Closing an energy window from both sides: 5 electrons in 6 orbitals of NiAl at 2.60 Å

NiAl, with its nuclei 2.60 Å apart along z. We keep 5 electrons in 6 localized ROHF/def2-TZVP orbitals of the doublet, and freeze the other 36. Filled in the mean field: 1 = s(Al), 2 = σ(Ni–Al). Half filled: 3 = py(Al). Empty: 4 = px(Al), 5 = σ*(Ni–Al), 6 = dz²(Ni).

H = Σ h_pq E_pq + ½ Σ (pq|rs)(E_pq E_rs − δ_qr E_ps), where E_pq = a_p†a_q + b_p†b_q, and a and b annihilate up and down electrons. Our bounds are for this finite model, defined by these rounded integrals, with h_pq = h_qp, (pq|rs) = (qp|rs) = (rs|pq) and all others zero. Repulsion integrals under 2 were replaced by their mean field. All energies are in millihartree.
h11 = −1382, h22 = −1244, h33 = −1122, h44 = −1137, h55 = −1079, h66 = −1233, h12 = −141, h15 = 81, h16 = −11, h25 = 122, h26 = −43, h56 = 5
(11|11) = 340, (11|22) = 211, (11|33) = 281, (11|44) = 309, (11|55) = 285, (11|66) = 195, (22|22) = 309, (22|33) = 210, (22|44) = 199, (22|55) = 232, (22|66) = 389, (33|33) = 271, (33|44) = 256, (33|55) = 240, (33|66) = 205, (44|44) = 312, (44|55) = 255, (44|66) = 185, (55|55) = 270, (55|66) = 247, (66|66) = 915
(12|12) = 18, (13|13) = 52, (14|14) = 65, (15|15) = 58, (16|16) = 2, (23|23) = 13, (24|24) = 6, (25|25) = 49, (26|26) = 19, (34|34) = 15, (35|35) = 13, (36|36) = 2, (45|45) = 14, (56|56) = 12
(11|12) = 15, (11|15) = 9, (11|16) = −7, (11|25) = −62, (11|26) = 9, (11|56) = −3, (22|12) = 25, (22|15) = −47, (22|16) = 11, (22|25) = 15, (22|26) = 20, (22|56) = 16, (33|12) = 20, (33|15) = −12, (33|16) = −3, (33|25) = −41, (33|26) = 6, (44|12) = 16, (44|16) = −6, (44|25) = −52, (44|26) = 6, (44|56) = −2, (55|12) = 14, (55|25) = −36, (55|26) = 13, (55|56) = 3, (66|12) = 21, (66|15) = −52, (66|16) = 28, (66|25) = 64, (66|26) = 82, (66|56) = 81
(12|15) = −24, (12|16) = 2, (12|25) = −14, (12|26) = 4, (13|23) = 10, (13|35) = −6, (13|36) = −5, (14|24) = 5, (14|45) = −2, (14|46) = −5, (15|16) = −6, (15|25) = −6, (15|26) = −3, (15|56) = −5, (16|25) = 4, (16|26) = 3, (16|56) = 2, (23|35) = −7, (23|36) = −3, (24|45) = −7, (25|56) = 9, (26|56) = 13

We want a narrow window on the energy E of the lowest doublet. Is the lower bound or the trial state more at fault? The variational 2-RDM (two-electron reduced density matrix) lower bound, or bootstrap, is a semidefinite program. Its unknowns are the one- and two-body moments (expectation values), and it minimizes ⟨H⟩ under conditions that the true state meets. The moments that it finds, the minimizer, need not be those of any state. They can be taken real, and averaged over spin rotations and the changes of orbitals' signs that leave H unchanged. For an open shell, averaging over rotations makes the program smaller but the bound weaker. We start with the sum rules ⟨N⟩ = 5, ⟨E_pq N⟩ = 5⟨E_pq⟩ and ⟨S²⟩ = ¾, and with ⟨O†O⟩ ≥ 0 for every O that removes two electrons (the P condition), adds two (Q) or moves one (G). At each step we try further conditions, going on to larger ones, up to a limit, if none gains much. We shortlist them by their results, and from that list keep the cheapest that gains at least two thirds as much as the best. We then try some larger trial states, and take the smallest that would gain more than that condition did. As if full CI were out of reach, we allow at most 178 coefficients.

For orbital 1, say, α1 = a1†a1, β1 = b1†b1, α1′ = 1 − α1, n1 = E11, m1 = 2 − n1, q1 = n1 − 1, S1 is its spin, and z1, s1 and d1 project on zero, single and double occupation. A configuration lists the number of electrons in each orbital. The upper bound comes from a cheap configuration-interaction (CI) trial state, here CI in the configurations 221000, 021200, 021020, 201020 and 201002, at −4019.677. Its main configurations, with their weights rounded down, are 221000 96.3%, 021200 1.9%, 021020 1.0%, 201020 0.61%, 201002 0.08%. We start from the minimizer's likeliest configuration, and add others, now and later, in order of their gains in perturbation theory. Numbers are computed in floating point unless they are called proved. Proved bounds are rounded outwards. Unproved energies and gains can be off by 1 in their last digit, as we round them so that they add up. Working uses the printed numbers, an expectation value given without working uses the unrounded moments, and a 0 may be a small number rounded.

Step 1. P, Q and G give −4038.551, which leaves a gap of 18.874. We show a few of the moments, rounded, in units of 10⁻⁴. We mostly pick ones that differ a lot from the trial state's, or that a test below depends on.
moment | meaning | trial state | minimizer
n6 | electrons in dz²(Ni) | 16 | 3882
q3 | excess electrons in py(Al) | 0 | −3779
s3 | py(Al) singly occupied | 10000 | 6025
z1 | s(Al) empty | 297 | 685
q3n4 | excess electrons in py(Al) times electrons in px(Al) | 0 | −1392
S1·S3 | spin correlation of s(Al) and py(Al) | 0 | 316
E52 | an electron from σ(Ni–Al) to σ*(Ni–Al) | 0 | −1814
Against the trial state, the minimizer changes the terms of H that move no electrons by +54.13. Among the others, it saves most on moving an electron from σ(Ni–Al) to σ*(Ni–Al) (−27.31).

Erdahl's T1 condition is ⟨O†O + OO†⟩ ≥ 0 for any sum O of products of three annihilators. The three-body terms cancel. T2 is like T1, but for products of a creator followed by two annihilators. The negative eigenvalues of the whole T1 matrix, over spin orbitals, add up to −6508 in those units, with most weight on products of the orbitals 256 (15%), 134 (15%), 266 (13%) and 145 (8%). Those of T2 add up to −22740, led by 6†14 (6%), 4†46 (4%), 1†26 (4%) and 1†13 (4%).

To find the numbered tests, we scan thousands of simple inequalities at the minimizer, and pick a few that it breaks, favouring short ones with a large estimated gain.

(1) The spin of py(Al) can couple to s(Al) only while that holds one electron, and S1·S3 is −¾ in a singlet and ¼ in a triplet. So S1·S3 ≤ ¼ s1.
⟨¼ s1 − S1·S3⟩ = ¼(165) − 316 ≈ −275, which is impossible. The trial state gives 0.

(2) X = m1 − q3 − n4, or 3 less the electrons in s(Al), py(Al) and px(Al), takes integer values, so X² ≥ X.
⟨X⟩ = ⟨m1 − q3 − n4⟩ = 1535 − (−3779) − 1631 = 3683
⟨X²⟩ = ⟨1 + m1 + n4 + 2 z1 − s3 + 2 d4 − 2 m1q3 − 2 m1n4 + 2 q3n4⟩ = 10000 + 1535 + 1631 + 2(685) − 6025 + 2(345) − 2(167) − 2(1800) + 2(−1392) = 2483
⟨½X(X − 1)⟩ = ½(2483) − ½(3683) = −600, which is impossible. The trial state gives 100.

Braces limit O to some orbitals. Three sets in braces give the orbitals for each of O's three factors. Doublet or quartet limits O to that spin. We can ask that a few orbitals have a positive reduced density matrix, with only the electron numbers and spins that the other orbitals can complete. Its higher moments are new unknowns, shared with any other condition on those orbitals.
A condition's cost is its number of Lagrange multipliers: one for an equation or inequality, and r(r + 1)/2 for each spin block with r rows, which makes 2034 for P, Q and G. Its least eigenvalue is that of its matrix at the current minimizer, in the moments' units, with a row for each distinct product of operators. Its gain is the rise in the bound when we add it and solve again. A density matrix has a row for each allowed state. Higher moments are chosen to make the least eigenvalue as large as possible, even where kept conditions share them.
To search for good orbitals for a type of condition, we estimate the gains of many choices, solve with up to three of the most promising, and list the best. Other candidates may just take the orbitals of a numbered test. In all we solve with 9 conditions, and list 7.
condition | cost | least eigenvalue | gain
density matrix of {1,3} | 15 | −137 | 1.095
(2) for every choice of orbitals | 20 | – | 1.364
T2 on {1,2,5}†{1}{3} | 27 | −384 | 1.264
T1 on {2,5,6} | 37 | −427 | 2.214
density matrix of {1,3,4} | 104 | −34 | 3.831
T1 on {1,2}{3,6}{4,6} | 126 | −370 | 3.415
quartet T1 | 210 | −145 | 0.520
We keep the density matrix of {1,3,4}, and the gap falls to 15.043.

We can also lower the upper bound. The trial state has 5 coefficients, one for each spin-adapted configuration, and we try some with more.
trial state | coefficients | fall in energy
the same CI with 111020, 211010, 021011, 111011, 211001, 121010, 001220 and 111200 added | 23 | 3.369
CI with a fixed number of electrons in each group of orbitals (2 in {1,4}, 2 in {2,6}, 1 in {3,5}) | 34 | −9.060
CI with at most one singly occupied orbital | 60 | 0.203
multireference CISD (up to two electrons moved from 221000, 021200 or 021020) | 156 | 3.792
The condition gained more, so the trial state stays.

Step 2.
moment | meaning | trial state | minimizer
n6 | electrons in dz²(Ni) | 16 | 2992
s3 | py(Al) singly occupied | 10000 | 6941
z1 | s(Al) empty | 297 | 553
m2n6 | holes in σ(Ni–Al) times electrons in dz²(Ni) | 33 | 2245
E52 | an electron from σ(Ni–Al) to σ*(Ni–Al) | 0 | −1429

The negative eigenvalues of T1 add up to −4810, led by 266 (11%), 145 (10%), 134 (9%) and 256 (8%). Those of T2 add up to −17250, led by 1†13 (5%), 2†14 (4%), 1†15 (4%) and 1†26 (4%).

T2′ extends T2 by letting each of its two squares add its own single annihilators, on any of the same orbitals, to O.
(3) This tests the amplitude for moving an electron from s(Al) to σ(Ni–Al) with the T2′ operators u = a1E13, v = E23a1 and w = m1a3, writing (u,v) for ⟨u†v + vu†⟩.
(u,u) = ⟨m1 − z1 − 2 S1·S3⟩ = 1227 − 553 − 2(30) = 614
(v,v) = ⟨½ m1 + ½ m2 − ½ m1m2 − ½ m1q3 + ½ m2q3 − 2 S2·S3⟩ = ½(1227) + ½(1708) − ½(1112) − ½(−184) + ½(−916) − 2(21) = 503.5
(w,w) = ⟨m1 + 2 z1⟩ = 1227 + 2(553) = 2333
(u,v) = ⟨½ E21m1 + E31E23⟩ = ½(150) + 323 = 398
(u,w) = ⟨½ m1 + z1⟩ = ½(1227) + 553 = 1166.5
(v,w) = ⟨−½ E21m1 + ½ E31E23⟩ = −½(150) + ½(323) = 86.5
For O = 2u − v − w, (O,O) = 4(614) + 503.5 + 2333 − 4(398) − 4(1166.5) + 2(86.5) = −792.5, which is impossible. The trial state gives 367. Mixing in 792.5/1159.5 ≈ 68% of the trial state would repair it, so alone it can close at most that much of the gap.

(4) An odd number of electrons in σ(Ni–Al) leaves a net spin. With Y = m2 − 2 n6 + 1 and T = 2 S1 + S2, Y + 2Tz is odd, so its square is at least 1, and averaging over rotations gives 3Y² + 4T² ≥ 3.
⟨Y²⟩ = ⟨1 + 3 m2 + 2 z2 + 8 d6 − 4 m2n6⟩ = 10000 + 3(1708) + 2(619) + 8(33) − 4(2245) = 7646
⟨T²⟩ = ⟨3 s1 + ¾ s2 + 4 S1·S2⟩ = 3(122) + ¾(470) + 4(−68) = 446.5
⟨3Y² + 4T² − 3⟩ = 3(7646) + 4(446.5) − 30000 = −5276, which is impossible. The trial state gives 1472. So alone it can close at most 5276/6748 ≈ 78% of the gap.

We solve with 13 conditions, and list 9.
condition | cost | least eigenvalue | gain
(3) alone | 1 | – | 0.121
(4) alone | 1 | – | 0.345
density matrix of {1,2,6} | 104 | −21 | 1.239
(3) for every choice of orbitals | 120 | – | 0.128
T1 on {1,2}{3,6}{4,6} | 126 | −240 | 0.946
quartet T1 | 210 | −82 | 0.172
T1 on {1,2,5,6} | 220 | −288 | 1.798
T1 on {2,5}{1,2,4,6}{1,4,5,6} | 573 | −287 | 2.491
T2′ on {2,5,6}†{2,5}{1,2,6} | 981 | −182 | 1.838
We keep T1 on {1,2,5,6}, and the gap falls to 13.245.

trial state | coefficients | fall in energy
the same CI with 111020 and 211010 added | 9 | 2.085
CISD (up to two electrons moved from 221000) | 87 | 3.422
multireference CISD (up to two electrons moved from 221000 or 021200) | 130 | 3.755
CISDT (up to three electrons moved from 221000) | 172 | 3.512
We move to the same CI with 111020 and 211010 added, at −4021.762, and the gap falls to 11.160.

Step 3.
moment | meaning | trial state | minimizer
n6 | electrons in dz²(Ni) | 15 | 2714
s3 | py(Al) singly occupied | 10000 | 7132
m1n4 | holes in s(Al) times electrons in px(Al) | 769 | 1672
m2n6 | holes in σ(Ni–Al) times electrons in dz²(Ni) | 31 | 1623
E52 | an electron from σ(Ni–Al) to σ*(Ni–Al) | −241 | −1506
Against the trial state, the minimizer changes the terms of H that move no electrons by +48.60. Among the others, it saves most on moving an electron from σ(Ni–Al) to σ*(Ni–Al) (−27.00).

The negative eigenvalues of T1 add up to −2741, led by 145 (21%), 134 (17%), 236 (7%) and 235 (5%). Those of T2 add up to −11426, led by 6†14 (6%), 2†14 (5%), 1†13 (5%) and 1†15 (4%).

(5) This tests the spins and occupations of s(Al), px(Al) and σ*(Ni–Al) with the T1 operators u = a1b4a5, v = a1a4b5 and w = a1b2a4.
(u,u) = ⟨α1β4α5 + α1′β4′α5′⟩ = ⟨½ m1 − ¼ m1n4 − ¼ m1n5 + ¼ n4n5 − ⅓ S1·S4 + ⅓ S1·S5 − ⅓ S4·S5⟩ = −44, which is already impossible
(v,v) = ⟨α1α4β5 + α1′α4′β5′⟩ = ⟨½ m1 − ¼ m1n4 − ¼ m1n5 + ¼ n4n5 + ⅓ S1·S4 − ⅓ S1·S5 − ⅓ S4·S5⟩ = −30, which is already impossible
(w,w) = ⟨α1β2α4 + α1′β2′α4′⟩ = ⟨½ n4 + ¼ m1m2 − ¼ m1n4 − ¼ m2n4 − ⅓ S1·S2 + ⅓ S1·S4 − ⅓ S2·S4⟩ = 212
(u,v) = ⟨−a4†b5†b4a5⟩ = ⟨⅔ S4·S5⟩ = 57
(u,w) = ⟨a5†b4†b2a4⟩ = ⟨⅙ E52n4 + ⅓ E42E54⟩ = 97
(v,w) = ⟨b5†b2α1′ − b5†b2α4⟩ = ⟨⅓ E52m1 − ⅓ E52n4 − ⅙ E51E12 − ⅙ E42E54⟩ = 0
For O = 4u − 2v − w, (O,O) = 16(−44) + 4(−30) + 212 − 16(57) − 8(97) + 4(0) = −2300, which is impossible. The trial state gives 20.6.

(6) An odd number of electrons in σ(Ni–Al) and σ*(Ni–Al) leaves a net spin. With Y = m2 − n5 − 2 n6 + 1 and T = S2 + S5, Y + 2Tz is odd, so 3Y² + 4T² ≥ 3.
⟨Y²⟩ = ⟨1 + 3 m2 − n5 + 2 z2 + 2 d5 + 8 d6 − 2 m2n5 − 4 m2n6 + 4 n5n6⟩ = 10000 + 3(1655) − 1696 + 2(442) + 2(363) + 8(27) − 2(1731) − 4(1623) + 4(883) = 8673
⟨T²⟩ = ⟨¾ s2 + ¾ s5 + 2 S2·S5⟩ = ¾(771) + ¾(970) + 2(−419) ≈ 468
⟨3Y² + 4T² − 3⟩ = 3(8673) + 4(468) − 30000 = −2109, which is impossible. The trial state gives 132.

We solve with 12 conditions, and list 8.
condition | cost | least eigenvalue | gain
(5) alone | 1 | – | 0.213
density matrix of {2,5,6} | 104 | −7.7 | 1.863
quartet T1 | 210 | −65 | 0.109
T1 on {1,2,4,5} | 220 | −133 | 0.562
quartet T2 on {1,2,5,6} | 300 | −123 | 1.229
T1 on {2,5}{1,2,4,6}{1,4,5,6} | 573 | −136 | 0.936
T1 on {1,3,5}{1,2,3,4}{2,3,4,5} | 796 | −137 | 1.136
T2′ on {1,2,5,6}†{1,2,5}{1,2,5} | 1068 | −145 | 1.113
We keep the density matrix of {2,5,6}, and the gap falls to 9.297.

trial state | coefficients | fall in energy
the same CI with 021011, 111011, 211001 and 001220 added | 19 | 1.076
the same CI with 021011, 111011, 211001, 001220, 111200, 121001, 121010 and 201011 added | 27 | 1.484
CISD (up to two electrons moved from 221000) | 87 | 1.337
multireference CISD (up to two electrons moved from 221000, 021200 or 021020) | 156 | 1.707
The condition gained more, so the trial state stays.

Step 4.
moment | meaning | trial state | minimizer
q3 | excess electrons in py(Al) | 0 | −3504
s3 | py(Al) singly occupied | 10000 | 6319
m1n4 | holes in s(Al) times electrons in px(Al) | 769 | 1599
m1n5 | holes in s(Al) times electrons in σ*(Ni–Al) | 559 | 1114
E52 | an electron from σ(Ni–Al) to σ*(Ni–Al) | −241 | −1905

The negative eigenvalues of T1 add up to −2476, led by 145 (18%), 236 (12%), 235 (11%) and 134 (9%). Those of T2 add up to −8562, led by 2†14 (6%), 1†15 (6%), 1†13 (6%) and 6†14 (5%).

(7) This tests the spins and occupations of s(Al), px(Al) and σ*(Ni–Al) with the T1 operators u = a1b4a5, v = a1a4b5 and w = b1a4a5.
(u,u) = ⟨α1β4α5 + α1′β4′α5′⟩ = ⟨½ m1 − ¼ m1n4 − ¼ m1n5 + ¼ n4n5 − ⅓ S1·S4 + ⅓ S1·S5 − ⅓ S4·S5⟩ = −42, which is already impossible
(v,v) = ⟨α1α4β5 + α1′α4′β5′⟩ = ⟨½ m1 − ¼ m1n4 − ¼ m1n5 + ¼ n4n5 + ⅓ S1·S4 − ⅓ S1·S5 − ⅓ S4·S5⟩ = 12
(w,w) = ⟨β1α4α5 + β1′α4′α5′⟩ = ⟨½ m1 − ¼ m1n4 − ¼ m1n5 + ¼ n4n5 − ⅓ S1·S4 − ⅓ S1·S5 + ⅓ S4·S5⟩ = 47
(u,v) = ⟨−a4†b5†b4a5⟩ = ⟨⅔ S4·S5⟩ = 64
(u,w) = ⟨−a1†b4†b1a4⟩ = ⟨⅔ S1·S4⟩ = 29
(v,w) = ⟨−a1†b5†b1a5⟩ = ⟨⅔ S1·S5⟩ = −25
For O = 2u − v − w, (O,O) = 4(−42) + 12 + 47 − 4(64) − 4(29) + 2(−25) = −531, which is impossible. The trial state gives 0.

We solve with 12 conditions, and list 7.
condition | cost | least eigenvalue | gain
(7) alone | 1 | – | 0.136
(7) with any coefficients | 6 | −95 | 0.150
quartet T1 | 210 | −79 | 0.127
quartet T2 on {1,2,5,6} | 300 | −82 | 1.034
T1 on {1,2,4,5,6} | 875 | −156 | 1.021
quartet T2 on {1,2,3,5,6} | 1275 | −144 | 1.598
T1 on {2,5}{1,2,3,4,6}{1,3,4,5,6} | 1411 | −150 | 0.992
We keep quartet T2 on {1,2,3,5,6}, and the gap falls to 7.699.

trial state | coefficients | fall in energy
the same CI with 021011 and 111011 added | 16 | 0.612
the same CI with 021011, 111011, 211001 and 001220 added | 19 | 1.076
CISD (up to two electrons moved from 221000) | 87 | 1.337
multireference CISD (up to two electrons moved from 221000 or 021200) | 130 | 1.670
We move to multireference CISD (up to two electrons moved from 221000 or 021200), at −4023.432, and the gap falls to 6.029.

Step 5.
moment | meaning | trial state | minimizer
d4 | px(Al) doubly occupied | 217 | 330
q3 | excess electrons in py(Al) | 0 | −3245
s3 | py(Al) singly occupied | 10000 | 6591
S4·S6 | spin correlation of px(Al) and dz²(Ni) | 0 | −470
E52 | an electron from σ(Ni–Al) to σ*(Ni–Al) | −310 | −1758
Against the trial state, the minimizer changes the terms of H that move no electrons by +50.00. Among the others, it saves most on moving an electron from σ(Ni–Al) to σ*(Ni–Al) (−30.29).

The negative eigenvalues of T1 add up to −1431, led by 134 (16%), 145 (16%), 146 (9%) and 236 (8%). Those of T2 add up to −5455, led by 4†46 (10%), 6†14 (9%), 2†14 (5%) and 1†14 (4%).

(8) W = 2 S4·S6 − S3·S4 vanishes unless px(Al) has an unpaired electron. If only orbital 6 has one too, W ≥ −3/2, and if only 3 has, W ≥ −¼. If both have, W is ¼ in the quartet and −¼ ± ½√7 in the doublets. So, rounding down, W ≥ −(13/8) s4.
⟨(13/8) s4 + 2 S4·S6 − S3·S4⟩ = (13/8)(415) + 2(−470) − 53 ≈ −319, which is impossible. The trial state gives 0.

We solve with 10 conditions, and list 6.
condition | cost | least eigenvalue | gain
(8) for every choice of orbitals | 120 | – | 0.047
quartet T2 on {1,2,5,6} | 300 | 0.83 | 0.000
T1 on {1,2,4,5,6} | 875 | −117 | 0.815
quartet T2 on {1,2,4,5,6} | 1275 | −177 | 0.345
T1 on {1,2,4}{1,2,3,4,5}{2,3,4,5,6} | 1960 | −117 | 1.126
T2 on {1,2,4,6}†{1,2,4}{1,2,4,5} | 2130 | −148 | 0.589
The last addition has cut the gain of quartet T2 on {1,2,5,6} from 1.034 to 0.000. We keep T1 on {1,2,4,5,6}, and the gap falls to 5.214.

trial state | coefficients | fall in energy
the same CI with 001022, 011021 and 101012 added | 135 | 0.038
the same CI with 001022, 011021, 101012, 101021 and 011012 added | 139 | 0.045
multireference CISD (up to two electrons moved from 221000, 021200 or 021020) | 156 | 0.037
The condition gained more, so the trial state stays.

Step 6.
moment | meaning | trial state | minimizer
q3 | excess electrons in py(Al) | 0 | −2984
s3 | py(Al) singly occupied | 10000 | 6838
S2·S6 | spin correlation of σ(Ni–Al) and dz²(Ni) | 1 | 151
S3·S5 | spin correlation of py(Al) and σ*(Ni–Al) | 2 | 156
E52 | an electron from σ(Ni–Al) to σ*(Ni–Al) | −310 | −1694

The negative eigenvalues of T1 add up to −643, led by 134 (18%), 236 (13%), 133 (8%) and 125 (8%). Those of T2 add up to −3285, led by 4†46 (15%), 6†14 (14%), 1†13 (4%) and 1†16 (4%).

(9) Let T = S3 + S4 + S6, the spin of py(Al), px(Al) and dz²(Ni), and R = S − T. They must couple to spin ½, so T·S = ½(S² + T² − R²) is 0 if T² = 0, and otherwise has these ranges: T² = ¾, −¼ to ¾; T² = 2, −½ to 1; T² = 15/4, −¾ to 5/4. So T² − T·S ≥ 0.
⟨T·R⟩ = ⟨S1·S3 + S2·S3 + S3·S5 + S1·S4 + S2·S4 + S4·S5 + S1·S6 + S2·S6 + S5·S6⟩ = 46 + (−25) + 156 + 24 + 17 + 16 + 7 + 151 + (−191) = 201
With T·S = T² + T·R, ⟨T² − T·S⟩ = ⟨−T·R⟩ = −201, which is impossible. The trial state gives 37.

We solve with 13 conditions, and list 9.
condition | cost | least eigenvalue | gain
(9) for every choice of orbitals | 10 | – | 0.138
quartet T1 | 210 | 22 | 0.000
T1 on {1,3}{2,3,4}{2,3,4,5,6} | 808 | −78 | 0.247
quartet T2 on {1,2,4,5,6} | 1275 | −145 | 0.215
density matrices of {1,2,4,6} and {1,2,5,6} | 1692 | −3.8 | 3.473
T1 on {1,2,4}{1,2,3,4,5}{2,3,4,5,6} | 1960 | −78 | 0.378
T2′ on {1,2,4,5,6}†{1,2}{1,4,5} | 2470 | −119 | 0.464
all of T1 | 2695 | −78 | 0.485
T2′ on {1,2,4,6}†{1,2,4,5,6}{1,2,4,5,6} | 6925 | −172 | 1.022
We keep the density matrices of {1,2,4,6} and {1,2,5,6}, and the gap falls to 1.741.

trial state | coefficients | fall in energy
the same CI with 001022, 011021 and 101012 added | 135 | 0.038
the same CI with 001022, 011021, 101012, 101021 and 011012 added | 139 | 0.045
multireference CISD (up to two electrons moved from 221000, 021200 or 021020) | 156 | 0.037
The condition gained more, so the trial state stays.

We stop here, at our limit of six steps.

These six additions cost 4270. Leaving out each addition in turn would lose 0.929, 0.000, 0.000, 0.142, 0.311 and 3.473. So T1 on {1,2,5,6}, for one, could now be dropped. For comparison, with the last trial state, P, Q and G would leave 7.416 with all of T1 at a cost of 2695, or 2.992 with all of T2′ at a cost of 30201.

For the member of the multiplet with Sz = S, which S₊ annihilates, instead of the average over rotations, P, Q and G alone would cost 5772 and leave an energy gap of 9.644.

For the conditions that we kept, the Lagrange multipliers write H as a constant plus terms with nonnegative expectation values (a sum-of-squares certificate, too long to print). Rounding them and the trial state, checking in exact arithmetic and rounding the result outwards proves −4025.173 ≤ E ≤ −4023.432.
Evaluating the certificate in the trial state shows where the remaining gap is, rounded so as to add up: 0.294 in P, 0.359 in Q, 0.454 in G, 0.100 in the density matrix of {1,3,4}, 0.006 in the density matrix of {2,5,6}, 0.188 in quartet T2 on {1,2,3,5,6}, 0.050 in T1 on {1,2,4,5,6} and 0.290 in the density matrices of {1,2,4,6} and {1,2,5,6}. The other condition has under 0.001. Full CI, which is affordable here, gives −4023.477, so 0.045 of the gap is the trial state's own error.